He⁺ in a tube of radius 2, odd in z: finding a lower bound with a short, complete proof

An electron moves at distance r from a charge 2 fixed at the origin, and at distance ρ from the z axis. A hard wall confines it to ρ ≤ 2. E is the lowest level with angular momentum 0 about the z axis that is odd in z. In atomic units
  H = −∇²/2 + V, with V = −2/r.
A large variational calculation gives E ≈ −0.17662 (computed). The task is to prove a lower bound without a basis set.

The configurations are 0 ≤ ρ ≤ r with ρ ≤ 2. The lowest state is unique and has no nodes beyond those that its symmetry forces, so it is χ times a function of r and ρ, where χ = z. As ∇²χ = 0, ∇²(χf) = χΔf, where Δf = ∇²f + 2∇χ·∇f/χ. Then
  |∇r|² = 1, |∇ρ|² = 1, ∇r·∇ρ = ρ/r, Δr = 4/r, Δρ = 1/ρ.

The local energy of φ = χ exp(−S) is
  W = Hφ/φ = V + ΔS/2 − |∇S|²/2.
For any state ψ of this form, integration by parts gives ⟨ψ|H − W|ψ⟩ = ∫|∇ψ − ψ∇φ/φ|²/2 ≥ 0, so E ≥ inf W (Barta's inequality). Here S must be finite inside the region. It may have cusps, but no kink across a surface, which would add a delta function to W. To be checked by hand, the proof must be short, so allow at most 30 terms in the numerator of W minus a constant, as one fraction in r and ρ. Limits are for ε → 0⁺. Proved bounds are rounded outwards.

A beam search adds simple terms to S one at a time, within that limit, with constants sized from the variational calculation. At each step it keeps up to three forms of S, judged by their gap to the computed E and the length of the numerator, and in all it tries about 110. The steps below retrace the start of the winning form, and show in hindsight that all but the last fall short of the final bound. Each new term is compared with others that are picked afterwards, from those that do clearly worse, or from the best few of those that are too long for the search.

Start with S = αr + β ln(4 − ρ²), for which
  W = 2(α − 1)/r − α²/2 − 2β/(4 − ρ²) + 2αβρ²/(r(4 − ρ²)) − 2(β² + β)ρ²/(4 − ρ²)².
A search over simple configurations finds a few that bound inf W from above.
  At r = 1/ε, ρ = 0 (far away, along the axis), W tends to W₁ = −α²/2 − β/2.
  At r = 1, ρ = 1 (perpendicular to the axis), W is W₂ = −α²/2 + 2αβ/3 − 2β²/9 + 2α − 8β/9 − 2.
So inf W ≤ W₁/4 + 3W₂/4 = −α²/2 + αβ/2 − β²/6 + 3α/2 − 19β/24 − 3/2 = −35/96 − (2α − β − 3)²/8 − (2β + 1)²/96. Whatever the coefficients, that is at most −0.36.

Some candidates for a term γf, with all the coefficients optimized (computed):
  f | terms in the numerator | best γ | inf W
  ρ⁴/(1 + r)³ | 49 | −0.70 | −0.325
  ρ²/r | 15 | −0.11 | −0.300
  r²/(2 + r) | 18 | 0.090 | −0.428
  ρ⁴/(1 + r)² | 41 | −0.23 | −0.367
  r/(1 + ρ²) | 22 | no gain (meaning under about 1% of what is left to gain)
  ρ⁴/r³ | 21 | −0.099 | −0.327
Another candidate within the limit, ρ³/r, does better at this step. But the winning form has f = ρ²/r, for which Δf = 4/r − 6ρ²/r³, so that S = αr + β ln(4 − ρ²) + γρ²/r.
The winning form has two more terms, ρ⁴/r² and ρ², which raise inf W to about −0.243 (computed). But no short proof is found beyond this step, so stop here.
This step's optimum has α ≈ 1.11, β ≈ −0.637 and γ ≈ −0.113. To leave room to round the coefficients, aim for E ≥ −0.31. No short proof of that is found, so settle for E ≥ −0.35. The best bound proved along the way is E ≥ −0.31, with S = 11r/10 − 3 ln(4 − ρ²)/5 − ρ²/(10r), but its proof is not short enough to check by hand.

Round the coefficients to fractions one at a time, optimizing the rest again. Repeat with larger denominators, and keep the shortest proof found. With S = 9r/8 − 2 ln(4 − ρ²)/3 − ρ²/(8r),
  ∂S/∂r = 9/8 + ρ²/(8r²)
  ∂S/∂ρ = 4ρ/(3(4 − ρ²)) − ρ/(4r) = ρ(−12 + 16r + 3ρ²)/(12r(4 − ρ²))
  ΔS = 4/r + 3ρ²/(4r³) + 8/(3(4 − ρ²)) + 8ρ²/(3(4 − ρ²)²)
Multiply W + 0.35 by D = 5760r⁴(4 − ρ²)², which is positive, one part at a time:
  D(V + 0.35) = −184320r³ + 32256r⁴ + 92160r³ρ² − 16128r⁴ρ² − 11520r³ρ⁴ + 2016r⁴ρ⁴
  DΔS/2 = 184320r³ + 34560rρ² + 30720r⁴ − 92160r³ρ² − 17280rρ⁴ + 11520r³ρ⁴ + 2160rρ⁶
  D|∇S|²/2 = 45(4 − ρ²)²(9r² + ρ²)² + 60ρ²(4 − ρ²)(9r² + ρ²)(−12 + 16r + 3ρ²) + 20r²ρ²(−12 + 16r + 3ρ²)²
    = 58320r⁴ − 10080r²ρ² − 2160ρ⁴ + 26880r³ρ² + 3840rρ⁴ − 24040r⁴ρ² + 5040r²ρ⁴ + 1080ρ⁶ − 6720r³ρ⁴ − 960rρ⁶ + 3645r⁴ρ⁴ − 630r²ρ⁶ − 135ρ⁸
  N = D(W + 0.35) = 34560rρ² + 4656r⁴ + 10080r²ρ² + 2160ρ⁴ − 26880r³ρ² − 21120rρ⁴ + 7912r⁴ρ² − 5040r²ρ⁴ − 1080ρ⁶ + 6720r³ρ⁴ + 3120rρ⁶ − 1629r⁴ρ⁴ + 630r²ρ⁶ + 135ρ⁸
W is lowest near r = 1.5, ρ = 1.5, so try simple squares, including some that are small there, along with factors that can't be negative in any configuration, and choose among them by linear programming:
  N = 2(200rρ² + 34r⁴ + 50r²ρ² + 7ρ⁴)(7 − 3ρ²)² + 30rρ²(11 + 21r)(3 − 2r)²(4 − ρ²) + 2ρ²(2 − r)²(376r + 334r² + 175ρ²) + 2(662r² + 246ρ⁴ + 240rρ⁴ + 135r²ρ⁴)(r² − ρ²) + 72rρ² + 74ρ⁴ + 50rρ⁴ + 20r⁴ρ² + 28r²ρ⁴ + 9r⁴ρ⁴ + 9ρ⁸
In the final forms, every term is a product of squares and of factors that are nonnegative in the allowed ranges, so W ≥ −0.35 everywhere, and E ≥ −0.35.